How many bosons? The ground state of the Bose–Hubbard model on a star with three arms

The bonds ⟨ij⟩ are 1–2, 1–3, 1–4. Any number N of bosons have H = −Σ t(bᵢ†bⱼ + bⱼ†bᵢ) + Σ U nᵢ(nᵢ − 1)/2 − μN. Enclose the lowest eigenvalue E₀ for
  t = 3; U = 8; μ = −4

Bounds are rounded outwards (lower ones down, upper ones up). Percentages come from the rounded numbers as printed.

For positive ψ and no positive off-diagonal element, the least ratio Hψ/ψ is a lower bound (Barta). For one boson, the hopping maps (7, 4, 4, 4) to (−36, −21, −21, −21), so it gives each boson at least −21/4. The energy is thus at least −(5/4)N plus 8 times the number of pairs that share a site when the bosons are spread evenly. For N = 0, 1, 2, … that is 0, −5/4, −5/2, −15/4, −5, 7/4, 17/2, 61/4, and this convex bound rises from there. Within each sector below, H is written without −μN, and E(N) is its lowest level.

Take N = 4. Use the symmetric wavefunction ψ of the N positions, labelled by the sites' occupations. A hop from a site with n bosons then carries a factor n. No off-diagonal element is positive, so by Perron–Frobenius some ground state is nonnegative and has every symmetry. Up to the site permutations (2 3 4) and (2 3), the amplitudes (with their weights) are ψ₁ on 4000 (1), ψ₂ on 3100 (12), ψ₃ on 2200 (18), ψ₄ on 2110 (36), ψ₅ on 1300 (12), ψ₆ on 1210 (72), ψ₇ on 1111 (24), ψ₈ on 0400 (3), ψ₉ on 0310 (24), ψ₁₀ on 0220 (18), ψ₁₁ on 0211 (36). The weight w counts the configurations that share an amplitude, times N!/Π nᵢ!. H is symmetric for the squared norm Σ wψ², and ⟨H⟩ = Σ wψ(Hψ)/Σ wψ². On the amplitudes, H acts as
  (Hψ)₁ = 48ψ₁ − 36ψ₂
  (Hψ)₂ = −3ψ₁ + 24ψ₂ − 9ψ₃ − 18ψ₄
  (Hψ)₃ = −6ψ₂ + 16ψ₃ − 6ψ₅ − 12ψ₆
  (Hψ)₄ = −6ψ₂ + 8ψ₄ − 12ψ₆ − 6ψ₇
  (Hψ)₅ = −9ψ₃ + 24ψ₅ − 3ψ₈ − 6ψ₉
  (Hψ)₆ = −3ψ₃ − 6ψ₄ + 8ψ₆ − 3ψ₉ − 3ψ₁₀ − 3ψ₁₁
  (Hψ)₇ = −9ψ₄ − 9ψ₁₁
  (Hψ)₈ = −12ψ₅ + 48ψ₈
  (Hψ)₉ = −3ψ₅ − 9ψ₆ + 24ψ₉
  (Hψ)₁₀ = −12ψ₆ + 16ψ₁₀
  (Hψ)₁₁ = −6ψ₆ − 6ψ₇ + 8ψ₁₁
ψ = (11, 17, 11, 25, 4, 14, 33, 1, 4, 7, 15) gives Hψ = (−84, −174, −118, −268, −30, −149, −360, 0, −42, −56, −162), with ratios of about −7.64, −10.24, −10.73, −10.72, −7.5, −10.64, −10.91, 0, −10.5, −8, −10.8. The least gives E(4) ≥ −120/11 ≥ −10.9091, and ⟨H⟩ = (−924 − 35496 − 23364 − 241200 − 1440 − 150192 − 285120 − 4032 − 7056 − 87480)/(121 + 3468 + 2178 + 22500 + 192 + 14112 + 26136 + 3 + 384 + 882 + 8100) = −1596/149 ≤ −10.7114. With μ that is [5.0909, 5.2886].

Take N = 3. The amplitudes (with their weights) are ψ₁ on 3000 (1), ψ₂ on 2100 (9), ψ₃ on 1200 (9), ψ₄ on 1110 (18), ψ₅ on 0300 (3), ψ₆ on 0210 (18), ψ₇ on 0111 (6). Now
  (Hψ)₁ = 24ψ₁ − 27ψ₂
  (Hψ)₂ = −3ψ₁ + 8ψ₂ − 6ψ₃ − 12ψ₄
  (Hψ)₃ = −6ψ₂ + 8ψ₃ − 3ψ₅ − 6ψ₆
  (Hψ)₄ = −6ψ₂ − 6ψ₆ − 3ψ₇
  (Hψ)₅ = −9ψ₃ + 24ψ₅
  (Hψ)₆ = −3ψ₃ − 6ψ₄ + 8ψ₆
  (Hψ)₇ = −9ψ₄
ψ = (27, 34, 17, 37, 5, 15, 32) gives Hψ = (−270, −355, −173, −390, −33, −153, −333), with ratios of about −10, −10.44, −10.18, −10.54, −6.6, −10.2, −10.41. The least gives E(3) ≥ −390/37 ≥ −10.5406, and ⟨H⟩ = (−7290 − 108630 − 26469 − 259740 − 495 − 41310 − 63936)/(729 + 10404 + 2601 + 24642 + 75 + 4050 + 6144) ≤ −10.4403. With μ that is [1.4594, 1.5597].

Take N = 2. The amplitudes (with their weights) are ψ₁ on 2000 (1), ψ₂ on 1100 (6), ψ₃ on 0200 (3), ψ₄ on 0110 (6). Now
  (Hψ)₁ = 8ψ₁ − 18ψ₂
  (Hψ)₂ = −3ψ₁ − 3ψ₃ − 6ψ₄
  (Hψ)₃ = −6ψ₂ + 8ψ₃
  (Hψ)₄ = −6ψ₂
ψ = (33, 30, 11, 21) gives Hψ = (−276, −258, −92, −180), with ratios of about −8.36, −8.6, −8.36, −8.57. The least gives E(2) ≥ −43/5 = −8.6, and ⟨H⟩ = (−9108 − 46440 − 3036 − 22680)/(1089 + 5400 + 363 + 2646) ≤ −8.5559. With μ that is [−0.6, −0.5559].

Take N = 1. The amplitudes (with their weights) are ψ₁ on 1000 (1), ψ₂ on 0100 (3). Now
  (Hψ)₁ = −9ψ₂
  (Hψ)₂ = −3ψ₁
ψ = (26, 15) gives Hψ = (−135, −78), with ratios of about −5.19, −5.2. The least gives E(1) ≥ −26/5 = −5.2, and ⟨H⟩ = (−3510 − 3510)/(676 + 675) = −7020/1351 ≤ −5.1961. With μ that is [−1.2, −1.1961].

Every untreated N is above −1.1961 by the first list. Comparing the intervals, the ground state has N = 1.

Hence −1.2 ≤ E₀ ≤ −1.1961, a gap of 0.33% of the trial energy's depth below the vacuum (at 0). Numerically (uncertified) E₀ ≈ −1.19615, so the lower bound has 99% of the slack.